Metropolis dynamics of an Ising chain with second-neighbour coupling

Each site of an infinite chain has a spin + or −. A configuration's weight has a factor 1/2 for each pair of equal neighbours and 3/2 for each equal pair at distance 2. Each site flips at the rate min(1, new weight/old weight). Bound the generator's gap Δ in equilibrium.

All bounds are rounded outwards (lower ones down, upper ones up), and the certificate's g − Σa is rounded down. The percentage width comes from the printed bounds, as does the percentage after “at least”, which is rounded down.

Minus the generator is H = Σhᵢ, where hᵢ flips site i (the dot), and is a projector times the sum g of its two rates:
context | + → − | − → + | g
++·++ | 1 | 9/16 | 25/16
++·+− −+·++ | 1 | 1/4 | 5/4
++·−+ +−·++ | 4/9 | 1 | 13/9
++·−− +−·+− −+·−+ −−·++ | 1 | 1 | 2
+−·−+ | 1/9 | 1 | 10/9
+−·−− −−·−+ | 1/4 | 1 | 5/4
−+·+− | 1 | 1/9 | 10/9
−+·−− −−·+− | 1 | 4/9 | 13/9
−−·−− | 9/16 | 1 | 25/16

Path coupling gives Δ ≥ κ if a one-site difference between two copies always heals faster, by κ, than it spreads. It spreads to a neighbour at the difference of that neighbour's two flip rates. The worst contexts, one for each net rate:
context | healing rate | spreading rates at offsets −2,−1,1,2 | net
++++·+−−− | 5/4 | 0, 5/9, 3/4, 5/9 | −11/18
+++−·−+−+ | 10/9 | 5/9, 3/4, 1/3, 5/36 | −2/3
+++−·−+−− | 10/9 | 5/9, 3/4, 1/3, 5/16 | −121/144
+++−·−++− | 10/9 | 5/9, 3/4, 3/4, 0 | −17/18
+++−·−+++ | 10/9 | 5/9, 3/4, 3/4, 5/9 | −3/2
So it fails.

On 2 free sites (in parentheses) between fixed ones, the slowest blocks of H are
++(++,+−,−+,−−)++ (and 1 more with this spectrum): [[288,−144,−144,0], [−81,145,0,−64], [−81,0,145,−64], [0,−144,−144,288]]/144, eigenvalues 0, 145/144, 2, 433/144
++(++,+−,−+,−−)−+ (and 3 more with this spectrum): [[52,−16,−36,0], [−36,72,0,−36], [−9,0,13,−4], [0,−36,−36,72]]/36, characteristic polynomial x(324x³ − 1881x² + 3220x − 1643), eigenvalues 0, 0.957, 1.66, 3.19
++(++,+−,−+,−−)−− (and 1 more with this spectrum): [[8,−4,−4,0], [−4,8,0,−4], [−1,0,2,−1], [0,−4,−4,8]]/4, eigenvalues 0, 1, 2, 7/2
+−(++,+−,−+,−−)+− (and 1 more with this spectrum): [[13,−9,−4,0], [−1,2,0,−1], [−9,0,18,−9], [0,−9,−4,13]]/9, characteristic polynomial x(9x − 13)(81x² − 297x + 206), eigenvalues 0, (33 − √265)/18, 13/9, (33 + √265)/18

On 3 free sites, the slowest blocks of H are
++(+++,++−,+−+,+−−,−++,−+−,−−+,−−−)++ (and 1 more with this spectrum): [[432,−144,−144,0,−144,0,0,0], [−81,289,0,−64,0,−144,0,0], [−81,0,209,−64,0,0,−64,0], [0,−144,−144,432,0,0,0,−144], [−81,0,0,0,289,−144,−64,0], [0,−36,0,0,−36,88,0,−16], [0,0,−144,0,−144,0,432,−144], [0,0,0,−144,0,−144,−144,432]]/144, eigenvalues 0, 0.696, 1.67, 1.83, 2.03, …
++(+++,++−,+−+,+−−,−++,−+−,−−+,−−−)−− (and 1 more with this spectrum): [[432,−144,−144,0,−144,0,0,0], [−144,432,0,−144,0,−144,0,0], [−36,0,136,−36,0,0,−64,0], [0,−144,−144,432,0,0,0,−144], [−81,0,0,0,369,−144,−144,0], [0,−36,0,0,−64,136,0,−36], [0,0,−144,0,−144,0,369,−81], [0,0,0,−144,0,−144,−144,432]]/144, characteristic polynomial x(18x − 35)(16x² − 89x + 107)(288x⁴ − 3314x³ + 12789x² − 18635x + 7829), eigenvalues 0, 0.697, (89 − √1073)/32, 35/18, 2.10, …

A short certificate, checked exactly, is M = 0.5{h₁,h₂} + 0.5{h₂,h₃} + {h₁,h₃} + ΣᵢΣ_P aᵢ(P) g(P) Pᵢ ≥ 0, where h = Σg(P) P, with one projector P for each context:
context | g | a₁, a₂, a₃ | g − Σa
++·++, −−·−− | 25/16 | 0.55, 0.25, 0.55 | 0.2125
++·+−, −−·−+ | 5/4 | 0.45, 0.2, 0.39 | 0.21
++·−+, −−·+− | 13/9 | 0.6, 0.7, −0.07 | 0.214
++·−−, −−·++ | 2 | 0.4, 1, 0.39 | 0.21
+−·++ | 13/9 | −0.05, 0.7, 0.58 | 0.214
+−·+− | 2 | 0.55, 0.7, 0.54 | 0.21
+−·−+, −+·+− | 10/9 | 0.45, −0.05, 0.5 | 0.211
+−·−−, −+·++ | 5/4 | 0.4, 0.18, 0.46 | 0.21
−+·−+ | 2 | 0.55, 0.71, 0.53 | 0.21
−+·−− | 13/9 | −0.05, 0.68, 0.6 | 0.214
The anticommutators have total weight 1 at each distance up to 2, as in H², and farther terms commute and have products ≥ 0. So the translates of M add up to at most H² − 0.21H, and Δ ≥ 0.21.

The transfer matrix on ++, +−, −+, −− is [[3,4,0,0], [0,0,6,2], [2,6,0,0], [0,0,4,3]]/4. From (4x + 5)(2x − 1)(8x² − 18x + 5) = 0 its top eigenvalue is (9 + √41)/8, with left vector (1, 2.351, 2.351, 1) and right (1, 1.175, 1.175, 1). Unrounded, these give P(+++) = 0.0518, P(++−) = 0.0811, P(+−+) = 0.286, P(+−−) = 0.0811, P(−++) = 0.0811, P(−+−) = 0.286, P(−−+) = 0.0811, P(−−−) = 0.0518.

Upper bounds. A test function Σₓe^(ikx)uₓ gives Δ ≤ f/S, its Dirichlet form over its variance, per site. Below, [w] is 1 where the string w occurs and 0 elsewhere. For u = spin at k = π, f sums probability × rate × |change|² over one direction of each move that contributes: ++(−→+)++ 0.0140 × 9/16 × 4; ++(−→+)+− 0.0492 × 1/4 × 4; ++(−→+)− 0.0179 × 1 × 4; −+(−→+)++ 0.0492 × 1/4 × 4; −+(−→+)+− 0.174 × 1/9 × 4; −+(−→+)−+ 0.0386 × 1 × 4; −+(−→+)−− 0.0246 × 4/9 × 4; −(−→+)− 0.0518 × 1 × 4; +−(−→+)+ 0.0495 × 1 × 4; −−(−→+)++ 0.00698 × 1 × 4; −−(−→+)+− 0.0246 × 4/9 × 4. S is the Fourier sum of the covariances at all distances, and both come from unrounded values. The best few distinct bounds from each length of string, with k the best multiple of π/2 or π/3 for each u:
u | mean | covariance at distance 0, 1, … | k | S | f | Δ ≤
spin | 0 | 1.00, −0.469, 0.351 | π | 3.88 | 0.954 | 0.246
[++] | 0.133 | 0.115, 0.0341, 0.00251 | 0 | 0.196 | 0.342 | 1.75
[+−] | 0.367 | 0.232, −0.135, 0.0880 | π | 1.006 | 0.3733 | 0.372
[+++] | 0.0518 | 0.0491, 0.0175, 0.00517 | 0 | 0.0963 | 0.224 | 2.33
[+−+] | 0.286 | 0.204, −0.0818, 0.0918 | π | 0.8542 | 0.2526 | 0.296
[+−+−] | 0.223 | 0.173, −0.0497, 0.0856, −0.0497 | π | 0.729 | 0.297 | 0.408
Optimizing u on 3, 4, 5, 7, 9 sites (4, 8, 16, 64, 256 parameters, 0.7 s) gives Δ ≤ 0.2441, 0.2440, 0.24337, 0.24333, 0.24333 at k = π.

Lower bounds. Let εₘ be the least nonzero level of m consecutive terms with the worst fixed boundary. Terms more than 2 apart commute, so their products are ≥ 0, and ‖h‖ ≤ 2. Squaring the block and adding its translates, as Knabe did, then gives Δ ≥ (mεₘ − 2² × 2)/(m − 2), which no length below makes positive. More flexibly, a semidefinite program makes Σᵢⱼhᵢhⱼ/(m − |i − j|) − γΣhᵢ/m + Y⊗1 − 1⊗Y ≥ 0 on the block, where Y acts on the excited states of m − 1 terms, within each class of strings that they connect. Over all translates Y cancels and only distant products are missing, so H² ≥ γH and Δ ≥ γ.
m | largest matrix | εₘ ≥ | that boundary | unknowns in Y | γ | seconds
3 | 8 | 0.6961 | ++…++ | 96 | 0.2342 | 0.09
4 | 16 | 0.5526 | ++…−− | 448 | 0.2406 | 0.2
5 | 32 | 0.4696 | ++…++ | 1920 | 0.24263 | 3
6 | 64 | 0.4169 | ++…−− | – | not run | 0.06
7 | 128 | 0.3810 | ++…++ | – | not run | 0.2
8 | 256 | 0.3554 | ++…−− | – | not run | 0.7

What mattered at m = 5. Each version of that inequality is limited by a worst block state (uncertified), whose products at distance 0, 1, … add up to about the best γ, in units of its energy. With Y = 0 it has 12.4, 22.2, 30.8, 22.2, 12.4% of its energy on successive terms (averaged over degenerate states), whereas Y forces equal shares.
version | % of its energy in the leading contexts | products by distance | γ
Y = 0 | +−·+−: 12, −+·−+: 12, ++·+−: 7, +−·−−: 7, the rest: 62 | 1.5260, −0.9656, −0.4672, 0.0028, 0.0017 | 0.0977
no products beyond distance 2 | +−·−+: 14, −+·+−: 14, +−·+−: 11, −+·−+: 11, the rest: 50 | 1.466, −0.806, −0.424 | 0.2360
full | +−·+−: 14, −+·−+: 14, +−·−+: 12, −+·+−: 12, the rest: 48 | 1.505, −0.847, −0.419, 0.002, 0.001 | 0.24263

So 0.24263 ≤ Δ ≤ 0.24333, a width of 0.29% of the upper bound. The level ε₈ exceeds Δ by at least 46%.